An expectation value from energy bounds for a Coulomb-plus-quadratic potential in three dimensions

(a) A particle in three dimensions has H = −∇² + V with V = r²/2 − 6/r (ħ²/2m = 1). E₀ is its lowest energy with angular momentum ℓ = 1. Enclose ⟨1/r⟩₀, the average in the eigenstate of energy E₀.
(b) As in (a), with ℓ = 2.
(c) As in (a), with ℓ = 3.

Bounds are rounded outwards (lower ones down, upper ones up). Gaps and percentages come from the rounded numbers as printed.

(a) Writing ψ = rYf(r), with Y a spherical harmonic, makes f a radial function in 5 dimensions, with ∇²f = f″ + 4f′/r and weight r⁴.

If H + λO ≥ e, then E₀ + λ⟨O⟩₀ ≥ e. With an upper bound on E₀, each sign of λ bounds ⟨O⟩₀ from one side. Here O = 1/r. Take f = (1 + 3r/2)φ with φ = e^(−5r/2), so that f′/φ = −15r/4 − 1. Averaging over the normalized φ², ⟨rⁿ⁺¹⟩/⟨rⁿ⟩ = (n + 5)/5, so ⟨1/r⟩ = 5/4, ⟨r⟩ = 1, ⟨r²⟩ = 6/5, ⟨r³⟩ = 42/25 and ⟨r⁴⟩ = 336/125. Then
  norm = ⟨9r²/4 + 3r + 1⟩ = 27/10 + 3 + 1 = 67/10
  kinetic = ⟨225r²/16 + 15r/2 + 1⟩ = 135/8 + 15/2 + 1 = 203/8
  potential = ⟨9r⁴/8 + 3r³/2 + r²/2 − 27r/2 − 18 − 6/r⟩ = 378/125 + 63/25 + 3/5 − 27/2 − 18 − 15/2 = −4107/125
and E₀ ≤ (203/8 − 4107/125)/(67/10) = −7481/6700 < −1.116. That decimal is used below.

For real W(r), integrating ‖f′ + Wf‖² by parts gives H = A†A + U, with A = d/dr + W and U = V + div W − W², where div W = W′ + 4W/r (it is enough to treat f that vanish near r = 0). As A†A ≥ 0, H ≥ inf U, and a number lies under U if the difference can be written with no negative term.

With λ = 1, V becomes r²/2 − 5/r. For W = 2r/5 + 5/4,
  div W = 2 + 5/r and W² = 4r²/25 + r + 25/16
  U = 17r²/50 − r + 7/16
  U + 81/272 = 17r²/50 − r + 25/34 = (17/50)(r − 25/17)² ≥ 0
so H + O ≥ −81/272 > −0.298. Hence ⟨O⟩₀ ≥ (−81/272 + 1.116) = 27819/34000 > 0.818.

With λ = −1, V becomes r²/2 − 7/r. For W = 2r/5 + 63/40 + 11/(200r),
  div W = 2 + 63/(10r) + 33/(200r²) and W² = 4r²/25 + 63r/50 + 20197/8000 + 693/(4000r) + 121/(40000r²)
  U = 17r²/50 − 63r/50 − 4197/8000 − 3493/(4000r) + 6479/(40000r²)
  r²(U + 217/100) = 17r⁴/50 − 63r³/50 + 13163r²/8000 − 3493r/4000 + 6479/40000 = (r − 1/2)²[(17/50)(r − 23/17)² + 4033/301750] + (529/113600)(r − 93/115)² ≥ 0
so H − O ≥ −217/100 = −2.17. Hence ⟨O⟩₀ ≤ (−217/100 + 1.116)/(−1) = 527/500 = 1.054.

So 0.818 ≤ ⟨1/r⟩₀ ≤ 1.054, a gap of 47% of the observable's standard deviation (0.506). Numerically (uncertified) ⟨1/r⟩₀ ≈ 0.9669. On the same scale the lower bound misses it by 29%, and the upper by 17%.

(b) Writing ψ = r²Yf(r), with Y a spherical harmonic, makes f a radial function in 7 dimensions, with ∇²f = f″ + 6f′/r and weight r⁶.

The state f = e^(−a²r²/2) has ⟨rⁿ⁺²⟩/⟨rⁿ⟩ = (n + 7)/(2a²) and ⟨r⟩ = 16/(5√π·a), and kinetic energy 7a²/2. So ⟨H⟩ = 7a²/2 + 7/(4a²) − 32a/(5√π), which has a minimum near a = 1.01, and a = 1 gives E₀ ≤ 7/2 + 7/4 − 32/(5√π) = 21/4 − 32/(5√π) < 1.640. That decimal is used below.

For real W(r), integrating ‖f′ + Wf‖² by parts gives H = A†A + U, with A = d/dr + W and U = V + div W − W², where div W = W′ + 6W/r (it is enough to treat f that vanish near r = 0).

With λ = 2, V becomes r²/2 − 4/r. For W = 9r/16 + 2/3,
  div W = 63/16 + 4/r and W² = 81r²/256 + 3r/4 + 4/9
  U = 47r²/256 − 3r/4 + 503/144
  U − 109/40 = 47r²/256 − 3r/4 + 553/720 = (47/256)(r − 96/47)² + 71/33840 ≥ 0
so H + 2O ≥ 109/40 = 2.725. Hence ⟨O⟩₀ ≥ (109/40 − 1.64)/2 = 217/400 > 0.542.

With λ = −2, V becomes r²/2 − 8/r. For W = 2r/5 + 4/3,
  div W = 14/5 + 8/r and W² = 4r²/25 + 16r/15 + 16/9
  U = 17r²/50 − 16r/15 + 46/45
  U − 142/765 = 17r²/50 − 16r/15 + 128/153 = (17/50)(r − 80/51)² ≥ 0
so H − 2O ≥ 142/765 > 0.185. Hence ⟨O⟩₀ ≤ (142/765 − 1.64)/(−2) = 5563/7650 < 0.728.

So 0.542 ≤ ⟨1/r⟩₀ ≤ 0.728, a gap of 81% of the observable's standard deviation (0.231). Numerically (uncertified) ⟨1/r⟩₀ ≈ 0.6244. On the same scale the lower bound misses it by 36%, and the upper by 45%.

(c) Writing ψ = r³Yf(r), with Y a spherical harmonic, makes f a radial function in 9 dimensions, with ∇²f = f″ + 8f′/r and weight r⁸.

The state f = e^(−a²r²/2) has ⟨rⁿ⁺²⟩/⟨rⁿ⟩ = (n + 9)/(2a²) and ⟨r⟩ = 128/(35√π·a), and kinetic energy 9a²/2. So ⟨H⟩ = 9a²/2 + 9/(4a²) − 192a/(35√π), which has a minimum near a = 0.942, and a = 11/12 gives E₀ ≤ 121/32 + 324/121 − 176/(35√π) < 3.622. That decimal is used below.

For real W(r), integrating ‖f′ + Wf‖² by parts gives H = A†A + U, with A = d/dr + W and U = V + div W − W², where div W = W′ + 8W/r (it is enough to treat f that vanish near r = 0).

With λ = 2, V becomes r²/2 − 4/r. For W = 3r/5 + 1/2,
  div W = 27/5 + 4/r and W² = 9r²/25 + 3r/5 + 1/4
  U = 7r²/50 − 3r/5 + 103/20
  U − 631/140 = 7r²/50 − 3r/5 + 9/14 = (7/50)(r − 15/7)² ≥ 0
so H + 2O ≥ 631/140 > 4.507. Hence ⟨O⟩₀ ≥ (631/140 − 3.622)/2 = 1549/3500 > 0.442.

With λ = −2, V becomes r²/2 − 8/r. For W = r/2 + 1,
  div W = 9/2 + 8/r and W² = r²/4 + r + 1
  U = r²/4 − r + 7/2
  U − 5/2 = r²/4 − r + 1 = (1/4)(r − 2)² ≥ 0
so H − 2O ≥ 5/2 = 2.5. Hence ⟨O⟩₀ ≤ (5/2 − 3.622)/(−2) = 561/1000 = 0.561.

So 0.442 ≤ ⟨1/r⟩₀ ≤ 0.561, a gap of 82% of the observable's standard deviation (0.146). Numerically (uncertified) ⟨1/r⟩₀ ≈ 0.4934. On the same scale the lower bound misses it by 35%, and the upper by 46%.